Classical Heisenberg spins on the chain, with J₁, J₄ and J₅

The infinite chain has a site at every integer x, and R is the distance between two sites. Each site has a classical unit vector S in three dimensions, and H = Σ J Sᵢ·Sⱼ, counting each pair once, with couplings labelled by symmetry class.

class | R² | example | pairs per site
1 | 1 | 0 to 1 | 1
4 | 16 | −3 to 1 | 1
5 | 25 | −4 to 1 | 1

Bound the ground-state energy per site, E₀, for (J₁, J₄, J₅) = (4, −1, −1), (4, 1, −1), (8, 1, 1) and (5, 3, 2).

Decimal bounds are rounded outwards (lower ones down, upper ones up). The field that saturates the spins is rounded up, and gaps come from the printed bounds.

The Luttinger–Tisza method relaxes |S| = 1 on every site to ⟨|S|²⟩ = 1 on average. The energy is then a quadratic form in Fourier modes, so E₀ ≥ min λ(k), where λ is Λ = ½ Σ J e^(ik·r), summed over the separations r. Here k·r = ux.
Λ = J₁ cos u + J₄ cos 4u + J₅ cos 5u

Symmetric points of the zone give:
k₁ = 0°: J₁ + J₄ + J₅
k₂ = 180°: J₄ − J₁ − J₅

For (4, −1, −1), in terms of each class's mean C = ⟨Sᵢ·Sⱼ⟩, the energy per site is E = 4C₁ − C₄ − C₅ ≥ −6. A squared sum of the spins a, b, c, … of a cluster is never negative, and averaging it over the cluster's symmetry images constrains these means. Brackets give the classes of its pairs. Elaborate squares can do better than simple ones, but are listed only where they match the best bound from λ.
On the straight row a at −4, b at 0, c at 1 [bc in class 1; ab in 4; ac in 5], L₁ = ⟨|b + c − a|²⟩ = 3 + 2C₁ − 2C₄ − 2C₅ ≥ 0. So E + 9/2 = (1/2)L₁ + 3(1 + C₁) ≥ 0.
In floating point, λ = 2, −4 at the symmetric points. Along k = q, with t = cos q, λ = −16t⁵ − 8t⁴ + 20t³ + 8t² − t − 1, which is least at t = −0.9525. The least found is −4.1133, at k = 162.3°. A grid of N steps along each reciprocal period misses at most B(2π/N)²/8, where B sums bounds on Λ's second derivatives in those phases. With B = 45, the grids N = 8, 64, 8192 (refined only where needed, in interval arithmetic) have the least λ = −4, −4.1124, −4.1133, and so prove E₀ ≥ −7.5, −4.167, −4.1134.
Coplanar spins at azimuth k·r on the site at r, with k = 162.3°, all at polar angle 90° (as whenever none is given), have C = (−0.95266, 0.32887, −0.02618) and E ≤ −4.1133. So −4.1134 ≤ E₀ ≤ −4.1133. Relative to the size of the upper bound, the gaps were 46% (bonds), 9.4% (squares) and 0.0024% (Luttinger–Tisza, all from the grid and rounding). The lower bound used only ⟨|S|²⟩ = 1, so it holds for every mode. The uniform mode has eigenvalue 2, so at magnetization M, E ≥ −4.1134 + 6.1134M², and a field h ≥ 12.23, which adds −hM, saturates the spins.

For (4, 1, −1), E = 4C₁ + C₄ − C₅ ≥ −6.
Here λ = 4, −2 at the symmetric points. Along k = q, with t = cos q, λ = −16t⁵ + 8t⁴ + 20t³ − 8t² − t + 1, which is least at t = −0.8090. The least found is −5.0451, at k = 144°. With B = 45, the grids N = 8, 64, 8192 have the least λ = −4.5355, −5.01377, −5.04508, and so prove E₀ ≥ −8.1, −5.068, −5.0451.
Coplanar spins with k = 144° have C = (−0.8090, −0.8090, 1) and E ≤ −5.0450. So −5.0451 ≤ E₀ ≤ −5.0450. The gaps were 19% (bonds) and 0.0020% (Luttinger–Tisza, all from the grid and rounding).

For (8, 1, 1), E = 8C₁ + C₄ + C₅ ≥ −10.
On the straight row a at −1, b at 0, c at 2, d at 3 [ab, cd in 1; bc in a further class 2, with R² = 4; ac, bd in a further class 3, with R² = 9; ad in 4], ⟨|2c + d − a − 2b|²⟩ = 10 + 8C₁ − 2C₄ − 8C₂ − 8C₃, so 5 + 4C₁ − C₄ − 4C₂ − 4C₃ ≥ 0. On the straight row a at −1, b at 0, c at 1, d at 2 [ab, bc, cd in 1; ac, bd in 2; ad in 3], ⟨|a + 3b + 3c + d|²⟩ = 20 + 30C₁ + 12C₂ + 2C₃, so 10 + 15C₁ + 6C₂ + C₃ ≥ 0. On the straight row a at −2, b at −1, c at 0, d at 1, e at 2, f at 3 [ab, bc, cd, de, ef in 1; ac, bd, ce, df in 2; ad, be, cf in 3; ae, bf in 4; af in 5], ⟨|2a + 3b − c − d + 3e + 2f|²⟩ = 28 + 14C₁ + 24C₄ + 8C₅ − 20C₂ + 10C₃, so 14 + 7C₁ + 12C₄ + 4C₅ − 10C₂ + 5C₃ ≥ 0. Adding these three with weights 2, 3 and 1 cancels C₂ and C₃ and leaves 54 + 60C₁ + 10C₄ + 4C₅ ≥ 0, or L₂ = 27 + 30C₁ + 5C₄ + 2C₅ ≥ 0. So E + 8 = (1/5)L₂ + 2(1 + C₁) + (3/5)(1 + C₅) ≥ 0.
Here λ = 10, −8 at the symmetric points. The least found is −8, at k₂.
Collinear spins with k = 180° have C = (−1, 1, −1) and E = −8. So E₀ = −8. The gaps were 25% (bonds) and 0 (squares).

For (5, 3, 2), E = 5C₁ + 3C₄ + 2C₅ ≥ −10.
On the sites of L₁, ⟨|a + 2b + c|²⟩ = 6 + 4C₁ + 4C₄ + 2C₅, so L₃ = 3 + 2C₁ + 2C₄ + C₅ ≥ 0.
On the sites of L₁, L₄ = ⟨|a + b + c|²⟩ = 3 + 2C₁ + 2C₄ + 2C₅ ≥ 0. So E + 303/50 = (2/25)L₂ + (19/25)L₃ + (27/50)L₄ ≥ 0.
Here λ = 10, −4 at the symmetric points. Along k = q, with t = cos q, λ = 32t⁵ + 24t⁴ − 40t³ − 24t² + 15t + 3, which is least at t = −0.6099. The least found is −5.3809, at k = 127.6°. With B = 103, the grids N = 8, 64, 8192 have the least λ = −5.1213, −5.3630, −5.38087, and so prove E₀ ≥ −13.1, −5.49, −5.3809.
Coplanar spins with k = 127.6° have C = (−0.61015, −0.86949, 0.13917) and E ≤ −5.3808. So −5.3809 ≤ E₀ ≤ −5.3808. The gaps were 86% (bonds), 13% (squares) and 0.0019% (Luttinger–Tisza, all from the grid and rounding).